Bounds on ground-state correlations in the spinless t–V model on the stub chain at n = 1/3

Spinless fermions move on an infinite one-dimensional lattice with sites A, B and C in each cell. Each cell's bonds, with the far end's cell offset in brackets, are of two types:
  α (backbone): A–B, B–A(1), with t = 1, V = 0.5
  β (stubs): A–C, with t = 0.5, V = 0.25
Coordination numbers are 3 for A, 2 for B, and 1 for C.

  H = Σ_bonds [−t T_ij + V n_i n_j],

with T_ij = c†_i c_j + h.c. and n_i = c†_i c_i. There are n = 1/3 fermions per site, or 1 per cell, and e is the ground-state energy per site. What can be proved about ⟨n(A0) n(C0)⟩ and ⟨n(A0)⟩ and about other local means, in any ground state averaged over the translations and point symmetries of H? Sites are named by position, so B1 is site B of cell 1.

Bounds and proved ranges are rounded outwards (lower ends down, upper ends up). Percentages and ratios come from the printed numbers.

The state's expectation values (moments) have the given density, and obey four more kinds of constraint. Minimizing and maximizing a mean over all symmetric moments that do so is a semidefinite program, whose dual certifies the range.

Positivity: ⟨O†O⟩ ≥ 0 for every O on one bond, and for all linear combinations of the following. Operators are taken from windows: those of radius 0 to 7, counted in bonds, around the sites A0 B0 hold 2, 5, 8, 11, 14, 17, 20 and 23 sites. The largest supplies c_i. That of radius 5 supplies n_i; c†_i c_j; c_i c_j; ñ_i c_j. Here a pair i, j is a bond; ñ_i = n_i − ½. Adjoints are included. Positivity is also imposed for all O on the sites A0 B0 A1 B1 C1 A2. These involve 596 moments and give e ≥ −0.437606.

Energy: a ground state lies below every trial state. Uncorrelated sites, filled at random, have energy 5/108. A Hartree–Fock state with about equal densities on equivalent sites gives e ≤ −0.435324. Matrix-product states of bond dimension 16 and 40 give e ≤ −0.436852 and −0.436853. So the moments' energy is held below −0.436853.

Stationarity: ⟨[H, O]⟩ = 0 for every number-conserving O. A search among O of low degree gave 25 independent equations with no new moments, raising the bound to −0.437558. Examples follow.
O = n_k c†_i c_j − h.c., with i = A1, j = B1, k = C1, gives after merging equivalent terms
  2⟨n(A1) n(C1)⟩ − 2⟨n(B1) n(C1)⟩ − 0.5⟨n(A1) T(B1,C1)⟩ + 0.25⟨n(C1) T(A1,B1)⟩ + ⟨n(C1) T(A1,A2)⟩ − ⟨n(C1) T(B0,B1)⟩ − 0.5⟨n(C1) n(A2) T(A1,B1)⟩ + 0.5⟨n(B0) n(C1) T(A1,B1)⟩ = 0.
From the best trial state's unrounded means these terms are about 0.035, −0.104, 0.018, 0.011, 0.043, −0.007, −0.002 and 0.006, which cancel to three decimals. Without stationarity, the moments found at the lowest and highest ⟨n(A0) n(C0)⟩ make it −0.02 and 0.03.
O = c†_i c_j − h.c., with i = B1, j = A1, gives after merging equivalent terms
  −2⟨n(A1)⟩ + 2⟨n(B1)⟩ + 0.5⟨T(B1,C1)⟩ − ⟨T(A1,A2)⟩ + ⟨T(B0,B1)⟩ − 0.25⟨n(C1) T(A1,B1)⟩ + 0.5⟨n(A1) T(B1,A2)⟩ − 0.5⟨n(B0) T(A1,B1)⟩ = 0.
From the best trial state's unrounded means these terms are about −0.970, 0.685, 0.106, −0.039, 0.172, −0.011, 0.129 and −0.072, which cancel to three decimals. Without stationarity, the moments found at the lowest and highest ⟨n(A0) n(C0)⟩ make it 0.02 and −0.02.
O = c†_i c_j − h.c., with i = C0, j = A0, gives after merging equivalent terms
  −⟨n(A0)⟩ + ⟨n(C0)⟩ + 2⟨T(B0,C0)⟩ − ⟨n(B0) T(A0,C0)⟩ = 0.
From the best trial state's unrounded means these terms are about −0.48, 0.17, 0.42 and −0.11, which cancel to two decimals.

Stability: the state is a ground state of H − μN for some chemical potential μ, so ⟨O†[H − μN, O]⟩ ≥ 0. This is imposed for linear combinations of one-site operators from the window of radius 5. Since μ is unknown, they have to conserve N. For Hermitian O it is the sum rule ⟨[O, [H, O]]⟩ ≥ 0:
  O = n(A0) gives 2⟨T(A0,B0)⟩ + 0.5⟨T(A0,C0)⟩ ≥ 0.

The table has the proved ranges as constraints are added, and then as some are weakened again.
constraints | ⟨n(A0) n(C0)⟩ | ⟨n(A0)⟩ | seconds
single bonds and energy | 0.0000 to 0.3087 | 0.1140 to 0.8860 | <0.1
positivity and energy | 0.0092 to 0.0277 | 0.4498 to 0.5168 | 2
+ stationarity | 0.0127 to 0.0230 | 0.4778 to 0.4904 | 1
+ stability | 0.0127 to 0.0230 | 0.4778 to 0.4904 | 2
no energy ceiling | 0.0000 to 0.3635 | 0.0000 to 0.5778 | 1
no energy ceiling and no stability | 0.0000 to 0.3636 | 0.0000 to 0.5778 | 1
For ⟨n(A0) n(C0)⟩, stationarity narrows the range by 44%. With no ceiling it is 35 times as wide. For ⟨n(A0)⟩, stationarity narrows the range by 81%. With no ceiling it is 46 times as wide.

With all constraints, the proved ranges are these, beside uncertified values.
mean | bonds apart | proved range | best trial state | mean field
⟨n(A0)⟩ | 0 | 0.4778 to 0.4904 | 0.4849 | 0.4866
⟨n(B0)⟩ | 0 | 0.334 to 0.357 | 0.343 | 0.341
⟨n(C0)⟩ | 0 | 0.158 to 0.183 | 0.172 | 0.173
⟨T(A0,B0)⟩ | 1 | 0.5662 to 0.5755 | 0.5703 | 0.5713
⟨T(A0,C0)⟩ | 1 | 0.476 to 0.510 | 0.501 | 0.505
⟨T(B0,C0)⟩ | 2 | 0.202 to 0.217 | 0.211 | 0.213
⟨T(B0,B1)⟩ | 2 | 0.148 to 0.187 | 0.172 | 0.174
⟨T(A0,A1)⟩ | 2 | 0.028 to 0.052 | 0.039 | 0.038
⟨n(A0) n(C0)⟩ | 1 | 0.0127 to 0.0230 | 0.0177 | 0.0203
⟨n(A0) n(B0)⟩ | 1 | 0.068 to 0.080 | 0.076 | 0.084
⟨n(A0) n(A1)⟩ | 2 | 0.233 to 0.253 | 0.243 | 0.236
⟨n(B0) n(B1)⟩ | 2 | 0.104 to 0.139 | 0.116 | 0.108
⟨n(B0) n(C0)⟩ | 2 | 0.038 to 0.068 | 0.052 | 0.048

The ranges prove, for instance, ⟨n(A0)⟩ > ⟨n(B0)⟩, ⟨n(A0)⟩ > ⟨n(C0)⟩, ⟨n(B0)⟩ > ⟨n(C0)⟩ and ⟨T(A0,B0)⟩ > ⟨T(A0,C0)⟩. They exclude the mean-field value of ⟨n(A0) n(B0)⟩. The energy itself is known to 0.15% of the 0.483149 gained over the uncorrelated sites: −0.437558 ≤ e ≤ −0.436853.